He⁺ beside a point charge of −1 at a separation of 2: a two-sided bound from Temple's inequality, and the terms that raise the lower bound

An electron moves around two fixed point charges on the z axis: A, of charge 2, at z = −1, and B, of charge −1, at z = 1. Its distances are a from A and b from B. E is the ground-state energy. In atomic units, without the constant Coulomb energy between A and B,
  H = −∇²/2 + V, with V = 1/b − 2/a.
The task is to bound E from both sides, without a basis set. Proved bounds are rounded outwards at each step, starting from unrounded values. The window and the final percentages come from the printed energies, and a number after “at most” is rounded up.

The configurations are |a − b| ≤ 2 ≤ a + b. Let c = (a² + b² − 4)/(2ab), the cosine of the angle between the directions to A and B. The lowest state is unique and has no nodes, so it is a function of a and b. With Δ = ∇²,
  |∇a|² = 1, |∇b|² = 1, ∇a·∇b = c, Δa = 2/a, Δb = 2/b.

Let E₁ be the next level among states of this form, or the start of their continuum if there is none. On these states (H − E)(H − E₁) ≥ 0, as no level lies between. For a trial state with mean ⟨H⟩ < E₁ and variance σ² = ⟨H²⟩ − ⟨H⟩², that gives
  ⟨H⟩ − σ²/(E₁ − ⟨H⟩) ≤ E ≤ ⟨H⟩ (Temple's inequality).
E₁ may be replaced by a proved lower bound that is still above ⟨H⟩, but not by a variational estimate, which is too high. So first bound E₁ from below.

Leaving out the nonnegative term 1/b can only lower each level. What is left is K = −∇²/2 − 2/a. This is hydrogen-like, with levels −2/n², and among all states with this angular momentum about the axis there is one with n = 1 below those with n = 2. This proves E₁ ≥ −0.5.

So use E₁ ≥ −0.5. Now take ψ = P exp(−S). For any function g,
  H(g exp(−S)) = (Wg + ∇S·∇g − Δg/2) exp(−S), with W = V + ΔS/2 − |∇S|²/2.
The variance is the mean square of Hψ/ψ − ⟨H⟩, the deviation of the local energy. Each round shows how much of it lies in a few regions, but chooses its term by scanning a fixed list of 20 terms for P and 3 for S. A constant in a denominator is tried at two values, and the better is used. Terms are ranked by the lower bound that they give. The best term, one of the next four, the one with the lowest ⟨H⟩ and a few drawn at random are shortlisted and optimized more thoroughly, and the best of them is kept. A large variational calculation, which is no part of the proof, is done first to set the regions and the constants, to measure gains and to judge when to stop.
The tables below are only computed. Those of the shortlists use unrounded values, and leave out near-ties with the best. For each state that is kept, P is optimized again after S is rounded, and ⟨H⟩ and σ² are enclosed by quadrature with rigorous error bounds.

Start with S = 2.006a − 0.09b and P = 1. The local energy is
  W = 0.006/a + 0.91/b − 2.016068 + 0.18054c,
so its mean and variance follow from those of its terms, which are shown rounded:
  term | mean | covariances with the terms so far
  1/a | 1.980046 | 3.9541
  1/b | 0.4884884 | 0.01160, 0.019652
  c | 0.2883791 | −0.1862, −0.054579, 0.29160
Then ⟨H⟩ ≈ −1.507599 and σ² ≤ 0.00772. Temple's correction is at most 0.00772/1.00 ≤ 0.00772, which proves −1.51532 ≤ E ≤ −1.50759.

Round 1. Of four regions, which may overlap, those with the most variance are:
  region | probability | share of σ² | mean deviation there
  b < 1 | 1% | 62% | 0.60
  a > 1.5 | 7% | 58% | 0.02
  c < −0.6 | 9% | 32% | −0.02
With S = αa + βb, some shortlisted terms for P have these values of ∇S·∇g − Δg/2:
  g = 1/(1 + b): 1/(b(1 + b)²) − β/(1 + b)² − αc/(1 + b)² − 1/(1 + b)³
  g = ab: −a/b − b/a − c + αb + βa + αac + βbc
  g = 1/(2 + a): 1/(a(2 + a)²) − α/(2 + a)² − βc/(2 + a)² − 1/(2 + a)³
With all the parameters optimized again for each shortlisted term:
  term | its coefficient | ⟨H⟩ | σ² | lower bound
  1/(1 + b) in P | −0.58 | −1.507340 | 0.00488 | −1.51218
  (a − b)⁴ in S | 0.0019 | −1.508370 | 0.00450 | −1.51283
  (a − b)/(a + b) in P | −0.10 | −1.507360 | 0.00743 | −1.51474
  ab in P | 0.10 | −1.509000 | 0.00167 | −1.51066
  1/(2 + a) in P | −0.22 | −1.507510 | 0.00742 | −1.51487
Keep ab in P. Rounded, S = 2.2a − 0.055b and P = 1 + 0.1ab.
Then ⟨H⟩ ≈ −1.509022 and σ² ≤ 0.00168. Temple's correction is at most 0.00168/1.00 ≤ 0.00168, which proves −1.51071 ≤ E ≤ −1.50902.

Round 2. Of four regions, which may overlap, those with the most variance are:
  region | probability | share of σ² | mean deviation there
  b < 1 | 1% | 62% | 0.22
  a > 1.5 | 7% | 64% | 0.04
  c < −0.6 | 9% | 22% | 0.007
With S = αa + βb, some shortlisted terms for P have these values of ∇S·∇g − Δg/2:
  g = b: −1/b + β + αc
  g = 1/(1 + b)²: 2/(b(1 + b)³) − 2β/(1 + b)³ − 2αc/(1 + b)³ − 3/(1 + b)⁴
  g = (a − b)⁶: −6(a − b)⁵/a + 6(a − b)⁵/b + 30(a − b)⁴(c − 1) + 6α(1 − c)(a − b)⁵ + 6β(a − b)⁵(c − 1)
  g = 1/(1 + b)³: 3/(b(1 + b)⁴) − 3β/(1 + b)⁴ − 3αc/(1 + b)⁴ − 6/(1 + b)⁵
With all the parameters optimized again for each shortlisted term:
  term | its coefficient | ⟨H⟩ | σ² | lower bound
  b in P | 0.21 | −1.509013 | 0.00112 | −1.51012
  1/(1 + b)² in P | −0.36 | −1.509218 | 5.75×10⁻⁴ | −1.50979
  (a − b)⁶ in P | 0.00012 | −1.509016 | 0.00152 | −1.51052
  1/(1 + b)³ in P | −0.32 | −1.509178 | 7.16×10⁻⁴ | −1.50989
  1/(2 + a) in P | no gain (meaning under about 1% of what is left to gain)
  (a − b)² in S | 0.019 | −1.509228 | 0.00100 | −1.51022
Keep 1/(1 + b)² in P, although (a − b)² in S gives a lower ⟨H⟩. Rounded, S = 2.17a − 0.03b and P = 1 + 0.083ab − 0.34/(1 + b)².
Then ⟨H⟩ ≈ −1.5092140 and σ² ≤ 5.86×10⁻⁴. Temple's correction is at most 5.86×10⁻⁴/1.00 ≤ 5.86×10⁻⁴, which proves −1.509801 ≤ E ≤ −1.509214.

Round 3. Of four regions, which may overlap, those with the most variance are:
  region | probability | share of σ² | mean deviation there
  b < 1 | 1% | 59% | 0.12
  a > 1.5 | 7% | 74% | 0.026
  c < −0.6 | 9% | 13% | −0.013
With S = αa + βb, some shortlisted terms for P have these values of ∇S·∇g − Δg/2:
  g = a²: −3 + 2αa + 2βac
  g = (a − b)³: −3(a − b)²/a + 3(a − b)²/b + 6(a − b)(c − 1) + 3α(1 − c)(a − b)² + 3β(a − b)²(c − 1)
  g = (a − b)⁴: −4(a − b)³/a + 4(a − b)³/b + 12(a − b)²(c − 1) + 4α(1 − c)(a − b)³ + 4β(a − b)³(c − 1)
  g = 1/(5 + b)²: 2/(b(5 + b)³) − 2β/(5 + b)³ − 2αc/(5 + b)³ − 3/(5 + b)⁴
  g = a: −1/a + α + βc
With all the parameters optimized again for each shortlisted term:
  term | its coefficient | ⟨H⟩ | σ² | lower bound
  a² in P | −0.0074 | −1.5092406 | 5.22×10⁻⁴ | −1.509758
  (a − b)³ in P | −0.0027 | −1.5092378 | 4.68×10⁻⁴ | −1.509702
  (a − b)⁴ in P | 0.00074 | −1.5092404 | 4.68×10⁻⁴ | −1.509704
  1/(5 + b)² in P | −2.7 | −1.5092224 | 5.63×10⁻⁴ | −1.509780
  a in P | −0.26 | −1.5091393 | 4.28×10⁻⁴ | −1.509563
Keep a in P, although a² in P gives a lower ⟨H⟩. Rounded, S = 1.83a − 0.05b and P = 1 + 0.049ab − 0.18/(1 + b)² − 0.262a.
Then ⟨H⟩ ≈ −1.5091469 and σ² ≤ 4.22×10⁻⁴. Temple's correction is at most 4.22×10⁻⁴/1.00 ≤ 4.22×10⁻⁴, which proves −1.509569 ≤ E ≤ −1.509146.

Round 4. Of four regions, which may overlap, those with the most variance are:
  region | probability | share of σ² | mean deviation there
  b < 1 | 1% | 19% | 0.07
  a > 1.5 | 7% | 80% | 0.036
  c < −0.6 | 9% | 5% | −0.001
With S = αa + βb, some shortlisted terms for P have these values of ∇S·∇g − Δg/2:
  g = 1/(0.3 + a): 1/(a(0.3 + a)²) − α/(0.3 + a)² − βc/(0.3 + a)² − 1/(0.3 + a)³
  g = (a + b)³: −3(a + b)²/a − 3(a + b)²/b − 6(1 + c)(a + b) + 3α(1 + c)(a + b)² + 3β(1 + c)(a + b)²
With all the parameters optimized again for each shortlisted term:
  term | its coefficient | ⟨H⟩ | σ² | lower bound
  1/(0.3 + a) in P | 0.00089 | −1.5091467 | 4.02×10⁻⁴ | −1.509545
  b in P | 0.18 | −1.5093272 | 8.09×10⁻⁵ | −1.509407
  (a + b)³ in P | −0.00094 | −1.5093412 | 9.38×10⁻⁵ | −1.509434
  (a − b)³ in S | no gain
Keep b in P, although (a + b)³ in P gives a lower ⟨H⟩. Rounded, S = 1.84a + 0.075b and P = 1 + 0.045ab − 0.06/(1 + b)² − 0.303a + 0.18b.
Then ⟨H⟩ ≈ −1.50933013 and σ² ≤ 7.84×10⁻⁵. Temple's correction is at most 7.84×10⁻⁵/1.00 ≤ 7.84×10⁻⁵, which proves −1.5094086 ≤ E ≤ −1.5093301.

Round 5. Of four regions, which may overlap, those with the most variance are:
  region | probability | share of σ² | mean deviation there
  a < 0.25 | 8% | 12% | 0.003
  b < 1 | 1% | 13% | 0.001
  a > 1.5 | 7% | 58% | 0.015
With S = αa + βb, some shortlisted terms for P have these values of ∇S·∇g − Δg/2:
  g = 1/(2 + a + b): 1/(a(2 + a + b)²) + 1/(b(2 + a + b)²) − α(1 + c)/(2 + a + b)² − β(1 + c)/(2 + a + b)² − 2(1 + c)/(2 + a + b)³
With all the parameters optimized again for each shortlisted term:
  term | its coefficient | ⟨H⟩ | σ² | lower bound
  (a − b)/(a + b) in P | −0.056 | −1.50934901 | 3.01×10⁻⁵ | −1.5093788
  1/(2 + a) in P | 0.32 | −1.50934635 | 2.98×10⁻⁵ | −1.5093758
  1/(2 + a + b) in P | 1.6 | −1.50935235 | 2.21×10⁻⁵ | −1.5093742
  (a − b)²/(a + b) in P | 0.015 | −1.50934010 | 4.31×10⁻⁵ | −1.5093828
Keep 1/(2 + a + b) in P. Rounded, S = 1.8a + 0.105b and P = 1 + 0.018ab − 0.1/(1 + b)² − 0.404a + 0.484b + 1.64/(2 + a + b).
Then ⟨H⟩ ≈ −1.50935246 and σ² ≤ 2.22×10⁻⁵. Temple's correction is at most 2.22×10⁻⁵/1.00 ≤ 2.22×10⁻⁵, which proves −1.5093747 ≤ E ≤ −1.5093524.

Round 6. Of four regions, which may overlap, those with the most variance are:
  region | probability | share of σ² | mean deviation there
  a < 0.25 | 8% | 10% | 0.0005
  b < 1 | 1% | 29% | 0.008
  a > 1.5 | 7% | 61% | 0.002
With all the parameters optimized again for each shortlisted term:
  term | its coefficient | ⟨H⟩ | σ² | lower bound
  1/(2 + a) in P | 0.31 | −1.50935714 | 5.97×10⁻⁶ | −1.5093630
  a² in P | no gain
  (a − b)³ in P | −0.0013 | −1.50935252 | 1.47×10⁻⁵ | −1.5093671
  (a − b)³ in S | 0.00045 | −1.50935307 | 1.48×10⁻⁵ | −1.5093677
Keep 1/(2 + a) in P. Rounded, S = 1.77a + 0.1b and P = 1 + 0.016ab − 0.073/(1 + b)² − 0.409a + 0.42b + 1.06/(2 + a + b) + 0.297/(2 + a).
Then ⟨H⟩ ≈ −1.509356995 and σ² ≤ 6.17×10⁻⁶. Temple's correction is at most 6.17×10⁻⁶/1.00 ≤ 6.17×10⁻⁶, which proves −1.50936317 ≤ E ≤ −1.50935699.
The last table's best bound is within the search's tolerance of the large calculation's E, so stop here.

The window is 6.2×10⁻⁶ wide, at most 4.1×10⁻⁶ of the binding energy below the continuum at 0. The large variational calculation gives E ≈ −1.50935848 and E₁ ≤ −0.23 (computed). So 76% of the window lies below E, and a better bound on E₁ could cut Temple's correction by at most 22%.